Order of two Bloch levels at Γ in an orthorhombic lattice with space group Pna2₁

A particle in the infinite continuum has H = −∇² + V, with

V = 0.4 C₁ − 0.8 C₂ − 0.5 C₃ − 0.6 C₄
C₁ = cos x cos y
C₂ = sin y sin z
C₃ = sin y cos z
C₄ = sin x cos y sin z

The coordinates are the phases bᵢ·r of the cell's reciprocal basis, so ∇² = ∂x² + 0.75∂y² + 1.25∂z², with energies in units of ħ²b₁²/2m. Reciprocal vectors G = (h, j, l) have integer entries, and |G|² = h² + 0.75j² + 1.25l².

At Bloch vector k = (0, 0, 0), sector A is even under (x, y, z) → (x + π, −y + π, z), and odd under (−x + π, y + π, z + π). Sector B is odd under (−x + π, y + π, z + π) and (x + π, −y + π, z). Bound their lowest levels, E_A and E_B, and Δ = E_B − E_A.

Bounds are rounded outwards (lower ones down, upper ones up). Percentages, and bounds on Δ for this V, come from the printed numbers.

Term by term V ≥ −(0.4×1 + 0.8×1 + 0.5×1 + 0.6×1) = −2.3, and subdividing the cell proves V ≥ v = −1.16.

Sector A has symmetrized waves of kinetic energy 0.75, 1.25, 1.25, …, of which twelve are needed.

function | kinetic energy t | mean square
f₁ = sin y | 0.75 | 1/2
f₂ = cos z | 1.25 | 1/2
f₃ = sin z | 1.25 | 1/2
f₄ = sin x cos y | 1.75 | 1/4
f₅ = cos x cos y sin z | 3 | 1/8
f₆ = cos x sin 2y | 4 | 1/4
f₇ = cos 2y cos z | 4.25 | 1/4
f₈ = cos 2y sin z | 4.25 | 1/4
f₉ = sin x sin 2y sin z | 5.25 | 1/8
f₁₀ = sin y sin 2z | 5.75 | 1/4
f₁₁ = sin y cos 2z | 5.75 | 1/4
f₁₂ = sin x cos y cos 2z | 6.75 | 1/8

C₁f₁ = (1/2) f₆
C₂f₁ = (1/2) f₃ − (1/2) f₈
C₃f₁ = (1/2) f₂ − (1/2) f₇
C₄f₁ = (1/2) f₉
Vf₁ = −0.25 f₂ − 0.4 f₃ + 0.2 f₆ + 0.25 f₇ + 0.4 f₈ − 0.3 f₉
C₁f₃ = f₅
C₂f₃ = (1/2) f₁ − (1/2) f₁₁
C₃f₃ = (1/2) f₁₀
C₄f₃ = (1/2) f₄ − (1/2) f₁₂
Vf₃ = −0.4 f₁ − 0.3 f₄ + 0.4 f₅ − 0.25 f₁₀ + 0.4 f₁₁ + 0.3 f₁₂

So f₁ has energy θ = 0.75, and squared couplings (after normalization) w₂ = 0.25² = 0.0625, w₃ = 0.4² = 0.16, w₆ = 0.2²/2 = 0.02, w₇ = 0.25²/2 = 0.03125, w₈ = 0.4²/2 = 0.08 and w₉ = 0.3²/4 = 0.0225. Orthogonal to f₁ and f₃, H ≥ t + v ≥ 1.25 − 1.16 = 0.09. So E = −0.018 is a lower bound if the Schur complement of H − E on f₁ and f₃ is nonnegative. Each other function lowers that by at most the product of its couplings over t + v − E, which leaves 1/2 × [[a, b], [b, c]], with
a = 0.768 − 0.0625/0.108 − 0.02/2.858 − 0.11125/3.108 − 0.0225/4.108 ≥ 0.141
c = 1.268 − 0.045/0.608 − 0.04/1.858 − 0.11125/4.608 − 0.0225/5.608 ≥ 1.1443
b = −0.4
As a > 0 and ac ≥ b², E_A ≥ −0.018. From above, f₁ + u f₃ has energy (0.75 − 0.8 u + 1.25 u²)/(1 + u²), and u = 0.55 gives E_A ≤ 0.529.

Sector B starts at t = 0.75, 1, 1.75, …, of which eleven are needed.

function | t | mean square
g₁ = cos y | 0.75 | 1/2
g₂ = cos x | 1 | 1/2
g₃ = sin x sin z | 2.25 | 1/4
g₄ = cos x sin y sin z | 3 | 1/8
g₅ = cos x sin y cos z | 3 | 1/8
g₆ = cos x cos 2y | 4 | 1/4
g₇ = sin 2y sin z | 4.25 | 1/4
g₈ = sin 2y cos z | 4.25 | 1/4
g₉ = cos 2x cos y | 4.75 | 1/4
g₁₀ = sin x cos 2y sin z | 5.25 | 1/8
g₁₁ = sin 2x cos y sin z | 6 | 1/8

C₁g₁ = (1/2) g₂ + (1/2) g₆
C₂g₁ = (1/2) g₇
C₃g₁ = (1/2) g₈
C₄g₁ = (1/2) g₃ + (1/2) g₁₀
Vg₁ = 0.2 g₂ − 0.3 g₃ + 0.2 g₆ − 0.4 g₇ − 0.25 g₈ − 0.3 g₁₀
C₁g₂ = (1/2) g₁ + (1/2) g₉
C₂g₂ = g₄
C₃g₂ = g₅
C₄g₂ = (1/2) g₁₁
Vg₂ = 0.2 g₁ − 0.8 g₄ − 0.5 g₅ + 0.2 g₉ − 0.3 g₁₁

Here θ = 0.75, and w₂ = 0.2² = 0.04, w₃ = 0.3²/2 = 0.045, w₆ = 0.2²/2 = 0.02, w₇ = 0.4²/2 = 0.08, w₈ = 0.25²/2 = 0.03125 and w₁₀ = 0.3²/4 = 0.0225. Keeping g₁ and g₂, with E = 0.494 below 1.75 − 1.16:
a = 0.256 − 0.045/0.596 − 0.02/2.346 − 0.11125/2.596 − 0.0225/3.596 ≥ 0.1228
c = 0.506 − 0.2225/1.346 − 0.02/3.096 − 0.0225/4.346 ≥ 0.329
b = 0.2
As a > 0 and ac ≥ b², E_B ≥ 0.494. From above, g₁ + u g₂ has energy (0.75 + 0.4 u + u²)/(1 + u²), and u = −0.55 gives E_B ≤ 0.640.

So far −0.035 ≤ Δ ≤ 0.658, which leaves the order open. Now let P project on a sector's n functions of least kinetic energy, listed above or not. Ritz's upper bound ignores the rest. Schur's lower bound keeps the couplings to them, but lowers V to −1.16 among them. Aronszajn's lowers W = V + 1.16 ≥ 0 to WP(PWP)⁻¹PW, and also bounds the second level, which Temple's inequality needs.

sector | n | Ritz (upper) | Schur | Aronszajn | Temple | (upper − best lower)/splitting | time
A | 1 | 0.75 | −0.17 | −0.02 | no bound | 543% | 4 ms
A | 3 | 0.467 | 0.364 | 0.381 | −0.627 | 61% | 4 ms
A | 8 | 0.450 | 0.408 | 0.410 | 0.267 | 28% | 5 ms
A | 19 | 0.4197 | 0.4181 | 0.4181 | 0.4086 | 1.1% | 6 ms
A | 42 | 0.418423 | 0.418385 | 0.418385 | 0.417854 | 0.027% | 9 ms
A | 93 | 0.41838848 | 0.41838842 | 0.41838842 | 0.41838706 | 4.2×10⁻⁵% | 20 ms
B | 1 | 0.75 | −0.21 | −0.17 | no bound | 649% | 4 ms
B | 3 | 0.64 | 0.47 | 0.51 | −0.23 | 92% | 4 ms
B | 7 | 0.594 | 0.546 | 0.549 | 0.273 | 32% | 5 ms
B | 19 | 0.56075 | 0.55994 | 0.55998 | 0.54969 | 0.54% | 6 ms
B | 46 | 0.560099 | 0.560074 | 0.560075 | 0.559483 | 0.017% | 10 ms
B | 108 | 0.56007694 | 0.56007690 | 0.56007690 | 0.56007542 | 2.8×10⁻⁵% | 27 ms

Hence 0.14168842 ≤ Δ ≤ 0.14168852, and A is lower. Among all the levels at this k (uncertified), E_A is band 2 and E_B is band 3.

First-order perturbation theory gives Δ = 0, missing the splitting. Second order gives 0.75 − 0.2225/0.5 − 0.02/3.25 − 0.11125/3.5 − 0.0225/4.5 ≈ 0.262 for A, which is provably too low, by about 110% of |Δ|. For B it gives 0.75 − 0.04/0.25 − 0.045/1.5 − 0.02/3.25 − 0.11125/3.5 − 0.0225/4.5 ≈ 0.517, which is provably too low, by about 30% of |Δ|.

By Hellmann–Feynman, ⟨C⟩ is a level's slope in that term's amplitude. Every term has mean 0 in f₁ and g₁. The means in the converged states are uncertified, and the last column is proved.

term | mean in state A | in state B | Δ without the term
C₁ | −0.04 | −0.45 | [0.253, 0.254]
C₂ | 0.43 | 0.09 | [−0.0309, −0.0308]
C₃ | 0.26 | 0.05 | [0.0868, 0.0869]
C₄ | 0.04 | 0.09 | [0.156, 0.157]

Removing C₂ reverses the order.